Three electrons on a ring with two barriers

Three electrons (ħ = m = 1) move in the continuum on a ring of circumference 8, with −4 ≤ x ≤ 4, in the potential v(x) = 0.2χ[−2.5, −1.5] + 2χ[1.5, 2.5], where χ is 1 on its interval and 0 elsewhere. They have the softened Coulomb repulsion w(r) = 0.5/√(r² + 0.0625) along the chord r = (8/π)|sin(πΔx/8)|. E is the lowest doublet without flux. What does a flux Φ of half a quantum do?

Bounds, including those on w and one-electron levels, are rounded outwards (lower ones down, upper ones up). Gaps come from the printed numbers.

The lowest one-electron levels are:
Φ | orbital | free wavenumber | energy to first order in v | certified at least
0 | 1 | 0 | 0 + 0.275 | 0.113
0 | 2, 3 | ±(1/4)π | 0.308 + 0.275 ± 0.248 | 0.329, 0.673
0 | 4, 5 | ±(1/2)π | 1.234 + 0.275 ± 0.175 | 1.314, 1.728
½ | 1, 2 | ±(1/8)π | 0.077 + 0.275 ± 0.219 | 0.127, 0.285
½ | 3, 4 | ±(3/8)π | 0.694 + 0.275 ± 0.176 | 0.782, 1.110
Dropping w gives E ≥ 2 × 0.113 + 0.329 = 0.555, and w ≥ w(8/π) ≥ 0.195 for each of three pairs raises that to 1.140.

A preliminary trial state gives E ≤ 1.69. Bazley's inequality w ≥ P[P(w + c)⁻¹P]⁻¹P − c holds for any projection P and shift c > 0. If P keeps the orbital products with energy under the cutoff 1.69 + 3c, all others stay at or above 1.69, and a finite matrix gives the bound. Projected singly, the pairs in the orbitals (1,1,2), even or odd under exchange, would trade means for harmonic means:
pair | number | ⟨w⟩ | 1/⟨1/(w + 0.2)⟩ − 0.2
(1,1) even | 1 | 0.529 | 0.372
(1,2) odd | 1.5 | 0.483 − 0.240 ≈ 0.243 | 0.233
(1,2) even | 0.5 | 0.483 + 0.240 ≈ 0.723 | 0.520
First order is about 0.555 + 0.529 + 1.5 × 0.243 + 0.5 × 0.723 ≈ 1.810. The cutoff 2.29 keeps 17 doublets and gives 1.622. The best trial state's main configurations in the first eight orbitals have these uncertified weights.
orbitals | energy | in that matrix's lowest state | in the best trial state
(1,1,2) | 2 × 0.113 + 0.329 = 0.555 | 0.9417 | 0.9031
(1,2,3) | 0.113 + 0.329 + 0.673 = 1.115 | 0.0292 | 0.0372
(2,3,3) | 0.329 + 2 × 0.673 = 1.675 | 0.0131 | 0.0246
(1,1,4) | 2 × 0.113 + 1.314 = 1.540 | 0.0060 | 0.0089
(1,3,4) | 0.113 + 0.673 + 1.314 = 2.100 | 0.0050 | 0.0088
(1,2,5) | 0.113 + 0.329 + 1.728 = 2.170 | 0.0043 | 0.0086
(2,4,4) | 0.329 + 2 × 1.314 = 2.957 | left out | 0.0027
all others | – | 0.0007 | 0.0061

Rayleigh–Ritz gives upper bounds, and gaps are relative to w's effect, 1.13.
c | cutoff | states | lower | upper | gap | time
0.2 | 2.29 | 17 | 1.622 | 1.708 | 7.6% | 20 ms
0.7 | 3.79 | 46 | 1.658 | 1.692 | 3.0% | 30 ms
2 | 7.69 | 146 | 1.6760 | 1.6855 | 0.84% | 40 ms
5 | 16.69 | 513 | 1.6819 | 1.6836 | 0.15% | 0.16 s
10 | 31.69 | 1390 | 1.68297 | 1.68332 | 0.031% | 1.2 s
At the fixed cutoff 16.69, c = 0.25 gives 1.6758, c = 2.5 gives 1.6808, c = 5 gives 1.6819 and c = 5.5 gives only the omitted states' 16.69 − 3 × 5.5 = 0.19. Altogether 1.68297 ≤ E ≤ 1.68332.

The same method encloses the other states.
state | bound without w | main orbitals and weight | lower | upper | minus E
lowest quartet at Φ = 0 | 1.115 | (1,2,3), 99% | 1.932895 | 1.932956 | [0.249575, 0.249986]
lowest doublet at Φ = ½ | 0.539 | (1,1,2), 90% | 1.66410 | 1.66445 | [−0.01922, −0.01852]
lowest quartet at Φ = ½ | 1.194 | (1,2,3), 99% | 2.010914 | 2.010964 | [0.327594, 0.327994]
The flux lowers the ground state by between 0.01852 and 0.01922. The ground state is a doublet at both fluxes.

Other repulsions give:
w | ground state at Φ = 0 | at Φ = ½ | shift
0.05/√(r² + 0.0625) | doublet [0.68138, 0.68146] | doublet [0.66520, 0.66528] | [−0.01626, −0.01610]
0.125/√(r² + 0.0625) | doublet [0.86193, 0.86225] | doublet [0.84578, 0.84611] | [−0.01647, −0.01582]
0.25/√(r² + 0.0625) | doublet [1.14946, 1.15037] | doublet [1.13289, 1.13381] | [−0.01748, −0.01565]
0.75/√(r² + 0.0625) | doublet [2.1698, 2.1719] | doublet [2.1478, 2.1498] | [−0.0241, −0.0200]